A local energy with a node for a well between two plateaus

(a) A particle on the line has H = −d²/dx² + V with V = 12 tanh⁴x − (1/4) tanh x (ħ²/2m = 1). E₀ < E₁ < … are its levels. Bound the excited level E₁.
(b) As in (a), with V = 12 tanh⁴x − 9 tanh x.

Bounds are rounded outwards (lower ones down, upper ones up). Gaps and percentages come from the rounded numbers as printed.

(a) Put t = tanh x ∈ (−1, 1), so that t′ = 1 − t² and V = 12t⁴ − t/4, which tends to 49/4 on the left and 47/4 on the right.

Let ξ = P exp(−∫W dx) have one node. States that vanish at ξ's node form a subspace of codimension one, on which Barta's argument works on each side, so E₁ ≥ inf U with U = Hξ/ξ = V + W′ − W² + (2WP′ − P″)/P. W is chosen to cancel the pole, and primes mean d/dx.

Take P = t and W = 0. Then
  2WP′ − P″ = 2t − 2t³ = (2 − 2t²)t
  V + W′ − W² = 12t⁴ − t/4
  U = 12t⁴ − 2t² − t/4 + 2
  U − 5/3 = 12t⁴ − 2t² − t/4 + 1/3 = 12(t² − 1/12)² + (1/4)(1 − t) ≥ 0
so E₁ ≥ 5/3 > 1.66.

Take P = t − 1/60 and W = 2t − 1/20. Then
  2WP′ − P″ = −6t³ + t²/10 + 6t − 1/10 = (6 − 6t²)(t − 1/60)
  V + W′ − W² = 12t⁴ − 6t² − t/20 + 799/400
  U = 12t⁴ − 12t² − t/20 + 3199/400
  U − 79/16 = 12t⁴ − 12t² − t/20 + 153/50 = 12(t² − 1/2)² + (3/50 − t/20) ≥ 0
so E₁ ≥ 79/16 > 4.93.

Upper bound. The eigenvalues of H on any two-dimensional subspace, its Ritz values, lie above E₀ and E₁ in turn. Take φ = sech²x and the orthogonal χ = tφ. Matrix elements are taken as (g, Hh) = ∫(g′h′ + Vgh). Averaging over the normalized φ², (n + 4)⟨tⁿ⁺¹⟩ = n⟨tⁿ⁻¹⟩, so ⟨t⟩ = 0, ⟨t²⟩ = 1/5, ⟨t³⟩ = 0, ⟨t⁴⟩ = 3/35, ⟨t⁵⟩ = 0 and ⟨t⁶⟩ = 1/21. Then
  (φ, Hφ) = ⟨12t⁴ + 4t² − t/4⟩ = 36/35 + 4/5 = 64/35
  (φ, Hχ) = ⟨12t⁵ + 6t³ − t²/4 − 2t⟩ = −1/20
  (χ, Hχ) = ⟨12t⁶ + 9t⁴ − t³/4 − 6t² + 1⟩ = 4/7 + 27/35 − 6/5 + 1 = 8/7
  ‖χ‖² = ⟨t²⟩ = 1/5
The Ritz values solve (E − 64/35)(E − 40/7) = 1/80, so E₀ ≤ 132/35 − √((68/35)² + 1/80) < 1.83 and E₁ ≤ 132/35 + √((68/35)² + 1/80) < 5.72.

So 4.93 ≤ E₁ ≤ 5.72, a gap of 20% of the spacing E₁ − E₀ (3.91). Numerically (uncertified) E₁ ≈ 5.681. On the same scale the lower bounds 1.66 and 4.93 miss it by 103% and 19%, and the upper by 1.0%.

(b) Put t = tanh x ∈ (−1, 1), so that t′ = 1 − t² and V = 12t⁴ − 9t, which tends to 21 on the left and 3 on the right.

Take P = t − 13/20 and W = 12t²/5 − 208/125. Then
  2WP′ − P″ = −24t⁴/5 − 2t³ + 1016t²/125 + 2t − 416/125 = (−24t³/5 − 128t²/25 + 24t/5 + 128/25)(t − 13/20)
  V + W′ − W² = 156t⁴/25 − 24t³/5 + 4992t²/625 − 21t/5 − 43264/15625
  U = 156t⁴/25 − 48t³/5 + 1792t²/625 + 3t/5 + 36736/15625
  U − 57/25 = (t − 17/20)²[(156/25)(t + 21/260)² + 103/3250] + (3759/200000 − 13t/2500) ≥ 0
so E₁ ≥ 57/25 = 2.28.

Take P = t − 2/3 and W = 21t²/10 + 3t/5 − 2. Then
  2WP′ − P″ = −21t⁴/5 − 16t³/5 + 41t²/5 + 16t/5 − 4 = (−21t³/5 − 6t² + 21t/5 + 6)(t − 2/3)
  V + W′ − W² = 759t⁴/100 − 168t³/25 + 186t²/25 − 12t/5 − 17/5
  U = 759t⁴/100 − 273t³/25 + 36t²/25 + 9t/5 + 13/5
  U − 119/50 = (759/100)(t² − 182t/253 − 1/6)² + (3/275)(t − 11/12)² + 793t²/25300 ≥ 0
so E₁ ≥ 119/50 = 2.38.

Upper bound. Take φ = e^(5x/2) sech³x and the orthogonal χ = (t − 5/6)φ. Averaging over the normalized φ², (n + 6)⟨tⁿ⁺¹⟩ = n⟨tⁿ⁻¹⟩ + 5⟨tⁿ⟩, so ⟨t⟩ = 5/6, ⟨t²⟩ = 31/42, ⟨t³⟩ = 75/112, ⟨t⁴⟩ = 89/144, ⟨t⁵⟩ = 1163/2016 and ⟨t⁶⟩ = 365/672. Then
  (φ, Hφ) = ⟨12t⁴ + 9t² − 24t + 25/4⟩ = 89/12 + 93/14 − 20 + 25/4 = 13/42
  (φ, Hχ) = ⟨12t⁵ − 10t⁴ + 12t³ − 34t² + 93t/4 − 65/24⟩ = 1163/168 − 445/72 + 225/28 − 527/21 + 155/8 − 65/24 = 22/63
  (χ, Hχ) = ⟨12t⁶ − 20t⁵ + 73t⁴/3 − 49t³ + 146t²/3 − 205t/12 + 169/144⟩ = 365/56 − 5815/504 + 6497/432 − 525/16 + 2263/63 − 1025/72 + 169/144 = 197/3024
  ‖χ‖² = ⟨t² − 5t/3 + 25/36⟩ = 31/42 − 25/18 + 25/36 = 11/252
The Ritz values solve (E − 13/42)(E − 197/132) = 176/63, so E₀ ≤ 555/616 − √((1093/1848)² + 176/63) < −0.872 and E₁ ≤ 555/616 + √((1093/1848)² + 176/63) < 2.674.

So 2.380 ≤ E₁ ≤ 2.674, a gap of 7.7% of the spacing E₁ − E₀ (3.80). Numerically (uncertified) E₁ ≈ 2.6106. On the same scale the lower bounds 2.280 and 2.380 miss it by 8.7% and 6.1%, and the upper by 1.7%.